The critical coupling of a confined well in three dimensions

(a) A particle in three dimensions is kept in r < 1, with ∂ψ/∂n = −2ψ at r = 1. It has H = p² − λv, with ħ = 1 and v = 1. Enclose the coupling λ₁ above which it has a negative level.
(b) Enclose the coupling λ₁ above which it has a negative level with angular momentum ℓ = 1. The rest is as in (a).
(c) Enclose the coupling λ₁ above which it has a negative level with angular momentum ℓ = 3. The rest is as in (a).

Bounds are rounded outwards (lower ones down, upper ones up), and β is rounded up. Gaps and percentages come from the rounded numbers as printed.

(a) The lowest state f is radial. Here ∇²f = f″ + 2f′/r, with weight r². The wall sets f′(1) = −2f(1). Let G invert f ↦ −∇²f; here Grⁿ = ((n + 4)/2 − rⁿ⁺²)/((n + 2)(n + 3)). Then 1/λ₁ is the top eigenvalue of the positive Birman–Schwinger operator K = Gv. The trace of K is (Gv)(0) = 1/3, so λ₁ ≥ 3.

For f > 0 and g = Kf, −∇²g = vf, so Barta's inequality and the Rayleigh quotient of g give inf f/g ≤ λ₁ ≤ ∫vfg/∫vg². Integrals use ∫rⁿ = 1/(n + 3) with the weight.

With f = 1, vf = 1 and g = (1/6)h, where h = 2 − r².
  (2 − r²)(f/g − 3) = 3r² ≥ 0
  ∫vfh = 2/3 − 1/5 = 7/15
  ∫vh² = 4/3 − 4/5 + 1/7 = 71/105
So λ₁ ≥ 3 and λ₁ ≤ 6·(7/15)/(71/105) = 294/71 < 4.140846.

With f = 2 − r², vf = 2 − r² and g = (1/60)h, where h = 31 − 20r² + 3r⁴.
  (31 − 20r² + 3r⁴)(f/g − 120/31) = 540r²/31 − 360r⁴/31 = r²(540/31 − 360r²/31) ≥ 0
  ∫vfh = 62/3 − 71/5 + 26/7 − 1/3 = 1034/105
  ∫vh² = 961/3 − 248 + 586/7 − 40/3 + 9/11 = 11052/77
So λ₁ ≥ 120/31 > 3.870967 and λ₁ ≤ 60·(1034/105)/(11052/77) = 11374/2763 < 4.116540.

With f = 31 − 20r² + 3r⁴, vf = 31 − 20r² + 3r⁴ and g = (1/42)h, where h = 320 − 217r² + 42r⁴ − 3r⁶.
  (320 − 217r² + 42r⁴ − 3r⁶)(f/g − 61/15) = 2/3 + 637r²/15 − 224r⁴/5 + 61r⁶/5 = (61/5)r²(r² − 112/61)² + 2/3 + 245r²/183 ≥ 0
  ∫vfh = 9920/3 − 13127/5 + 6602/7 − 176 + 186/11 − 9/13 = 21991364/15015
  ∫vh² = 102400/3 − 27776 + 10567 − 6716/3 + 3066/11 − 252/13 + 3/5 = 32058332/2145
So λ₁ ≥ 61/15 > 4.066666 and λ₁ ≤ 42·(21991364/15015)/(32058332/2145) < 4.115879.

By the trace, K's other eigenvalues are at most 1/3 − 8014583/32987046 ≤ 0.091 = β. This f has ∫vf² = 961/3 − 248 + 586/7 − 40/3 + 9/11 = 11052/77, and Temple's inequality for K gives λ₁ ≥ (∫vfg − β∫vf²)/(∫vg² − β∫vfg) = (10995682/315315 − 0.091·(11052/77))/(8014583/945945 − 0.091·(10995682/315315)) > 4.115820.

So 4.115820 ≤ λ₁ ≤ 4.115879, a gap of 0.0014% of λ₁ itself. Numerically (uncertified) λ₁ ≈ 4.1158584. On the same scale the lower bounds 3.000000, 3.000000, 3.870967, 4.066666 and 4.115820 miss it by 27%, 27%, 5.9%, 1.2% and 0.00093%, and the upper bounds 4.140846, 4.116540 and 4.115879 by 0.61%, 0.017% and 0.00050%.

(b) Writing ψ = rYf(r), with Y a spherical harmonic, makes f a radial function in 5 dimensions, with ∇²f = f″ + 4f′/r and weight r⁴. The wall sets f′(1) = −3f(1). Let G invert f ↦ −∇²f; here Grⁿ = ((n + 5)/3 − rⁿ⁺²)/((n + 2)(n + 5)). The trace of K is (Gv)(0) = 1/6, so λ₁ ≥ 6.

Integrals use ∫rⁿ = 1/(n + 5) with the weight.

With f = 1, vf = 1 and g = (1/30)h, where h = 5 − 3r².
  (5 − 3r²)(f/g − 6) = 18r² ≥ 0
  ∫vfh = 1 − 3/7 = 4/7
  ∫vh² = 5 − 30/7 + 1 = 12/7
So λ₁ ≥ 6 and λ₁ ≤ 30·(4/7)/(12/7) = 10.

With f = 5 − 3r², vf = 5 − 3r² and g = (1/84)h, where h = 49 − 42r² + 9r⁴.
  (7 − 3r²)²(f/g − 60/7) = 108r² − 540r⁴/7 = r²(108 − 540r²/7) ≥ 0
  ∫vfh = 49 − 51 + 19 − 27/11 = 160/11
  ∫vh² = 2401/5 − 588 + 294 − 756/11 + 81/13 = 88448/715
So λ₁ ≥ 60/7 > 8.57142 and λ₁ ≤ 84·(160/11)/(88448/715) = 6825/691 < 9.87699.

With f = 49 − 42r² + 9r⁴, vf = 49 − 42r² + 9r⁴ and g = (1/30)h, where h = 155 − 147r² + 45r⁴ − 5r⁶.
  (155 − 147r² + 45r⁴ − 5r⁶)(f/g − 237/25) = 3/5 + 3339r²/25 − 783r⁴/5 + 237r⁶/5 = r²(1 − r²)(546/5 − 237r²/5) + 609r²/25 + 3/5 ≥ 0
  ∫vfh = 1519 − 1959 + 1086 − 3458/11 + 615/13 − 3 = 53760/143
  ∫vh² = 4805 − 6510 + 3951 − 14780/11 + 3495/13 − 30 + 25/17 = 2777856/2431
So λ₁ ≥ 237/25 = 9.48 and λ₁ ≤ 30·(53760/143)/(2777856/2431) = 35700/3617 < 9.87006.

By the trace, K's other eigenvalues are at most 1/6 − 3617/35700 ≤ 0.066 = β. This f has ∫vf² = 2401/5 − 588 + 294 − 756/11 + 81/13 = 88448/715, and Temple's inequality for K gives λ₁ ≥ (∫vfg − β∫vf²)/(∫vg² − β∫vfg) = (1792/143 − 0.066·(88448/715))/(231488/182325 − 0.066·(1792/143)) > 9.86749.

So 9.86749 ≤ λ₁ ≤ 9.87006, a gap of 0.026% of λ₁ itself. Numerically (uncertified) λ₁ ≈ 9.869604. On the same scale the lower bounds 6.00000, 6.00000, 8.57142, 9.48000 and 9.86749 miss it by 39%, 39%, 13%, 3.9% and 0.021%, and the upper bounds 10.00000, 9.87699 and 9.87006 by 1.3%, 0.075% and 0.0046%.

(c) Writing ψ = r³Yf(r), with Y a spherical harmonic, makes f a radial function in 9 dimensions, with ∇²f = f″ + 8f′/r and weight r⁸. The wall sets f′(1) = −5f(1). Let G invert f ↦ −∇²f; here Grⁿ = ((n + 7)/5 − rⁿ⁺²)/((n + 2)(n + 9)). The trace of K is (Gv)(0) = 7/90, so λ₁ ≥ 90/7 > 12.8.

Integrals use ∫rⁿ = 1/(n + 9) with the weight.

With f = 1, vf = 1 and g = (1/90)h, where h = 7 − 5r².
  (7 − 5r²)(f/g − 90/7) = 450r²/7 ≥ 0
  ∫vfh = 7/9 − 5/11 = 32/99
  ∫vh² = 49/9 − 70/11 + 25/13 = 1292/1287
So λ₁ ≥ 90/7 > 12.8 and λ₁ ≤ 90·(32/99)/(1292/1287) = 9360/323 < 29.0.

With f = 7 − 5r², vf = 7 − 5r² and g = (1/1980)h, where h = 673 − 770r² + 225r⁴.
  (673 − 770r² + 225r⁴)(f/g − 41/2) = 127/2 + 5885r² − 9225r⁴/2 = r²(5885 − 9225r²/2) + 127/2 ≥ 0
  ∫vfh = 4711/9 − 8755/11 + 5425/13 − 75 = 89888/1287
  ∫vh² = 452929/9 − 94220 + 895750/13 − 23100 + 50625/17 = 9720704/1989
So λ₁ ≥ 41/2 = 20.5 and λ₁ ≤ 1980·(89888/1287)/(9720704/1989) < 28.3.

So 20.5 ≤ λ₁ ≤ 28.3, a gap of 28% of λ₁ itself. Numerically (uncertified) λ₁ ≈ 28.21. On the same scale the lower bounds 12.8, 12.8 and 20.5 miss it by 55%, 55% and 27%, and the upper bounds 29.0 and 28.3 by 2.8% and 0.32%.